Casimir inequalities for a spin-(1, ½, 1, ½) Heisenberg strip with four sites, one triangle and one pendant spin per cell

Each cell n ∈ ℤ has spins aₙ, bₙ, cₙ and dₙ of lengths 1, ½, 1 and ½ (ħ = 1), and

H = Σₙ [2 (aₙ·bₙ + aₙ·aₙ₊₁ + bₙ·cₙ) − aₙ·cₙ − cₙ·dₙ].

Bound the ground-state energy per cell, e, in exact rationals by adding angular momenta.

Bounds and percentage ranges are rounded outwards (lower ends down, upper ends up). The gap and percentages come from the printed bounds.

Averaged over n, let x = ⟨aₙ·bₙ⟩, y = ⟨aₙ·cₙ⟩, z = ⟨aₙ·aₙ₊₁⟩, u = ⟨bₙ·cₙ⟩ and v = ⟨cₙ·dₙ⟩, so that e = 2x − y + 2z + 2u − v. A block here is two groups of spins, with one coupling inside each and one between them. The pairs in a group of total length A add up to [A(A + 1) − Σs(s + 1)]/2, and groups of lengths A ≥ B have a scalar product in [−B(A + 1), AB]. A block's lowest level is a linear inequality on the means, and a linear program combines these.

Single bonds give x ≥ −1, y ≤ 1, z ≥ −2, u ≥ −1 and v ≤ 1/2, so e ≥ −2 − 1 − 4 − 2 − 1/2 = −19/2 = −9.5.

Blocks of three spins:
- b₁·(a₁ + c₁) ≥ −½×(2 + 1), so x + u ≥ −3/2 (the last optimum had −2).
- a₂·(a₁ + a₃) ≥ −1×(2 + 1), so z ≥ −3/2 (was −2).
Then e = 2(x + u) − y + 2z − v ≥ −3 − 1 − 3 − 1/2 = −15/2 = −7.5. An optimal point is x = −1/2, y = 1, z = −3/2, u = −1, v = 1/2. Such blocks of four, five or six gain nothing in x, y, z, u and v alone.

All two-group blocks of up to six among nine consecutive spins (ordered a₁, b₁, c₁, d₁, a₂, …), with 26 unknowns, stay at −15/2.

From above, take products of blocks in which two groups at full length are coupled to their least total spin. The projection theorem gives the moments, and a bond between blocks has their product. Periods of 1 and 2 cells were searched.
- Single spins, repeated every two cells: point a₁, c₁, d₁, b₂ up and b₁, a₂, c₂, d₂ down. Then x = −1/2, y = 1, z = −1, u = −1/2 and v = 1/2, so e ≤ −11/2 = −5.5.
- Pairs: nothing lower was found.
- Up to five spins, repeated every two cells: couple a₁ + c₁ (spin 2) with b₁ to total spin 3/2, pointing up, so that, for example, ⟨a₁·b₁⟩ = −3/4, ⟨aᶻ₁⟩ = 9/10 and ⟨bᶻ₁⟩ = −3/10; likewise a₂ + c₂ with b₂, pointing down; point d₁ up and d₂ down. Then x = −3/4, y = 1, z = −81/100, u = −3/4 and v = 9/20, so e ≤ −607/100 = −6.07.

Numerically, locally translation-invariant density matrices on 9 spins certify e ≥ −6.972 (2 s for the best cluster tried), and a matrix-product state of bond dimension 32 certifies e ≤ −6.752 (2 s). The gap between the rational bounds −15/2 and −607/100 is 1.43, about 21% of |e| ≈ 6.752. By the numerical bounds, the rational lower bound's own error is 36 to 53% of that gap.

The matrix-product state has x = −0.614, y = 0.929, z = −1.242, u = −0.825 and v = 0.462 (uncertified). Its excess over −15/2, which includes its own error, is the sum of each inequality's slack times its multiplier:

inequality | slack | multiplier | product
x + u ≥ −3/2 | 0.061 | 2 | 0.122
y ≤ 1 | 0.071 | 1 | 0.071
z ≥ −3/2 | 0.258 | 2 | 0.516
v ≤ 1/2 | 0.038 | 1 | 0.038

These products, from the rounded means, add up to 0.747.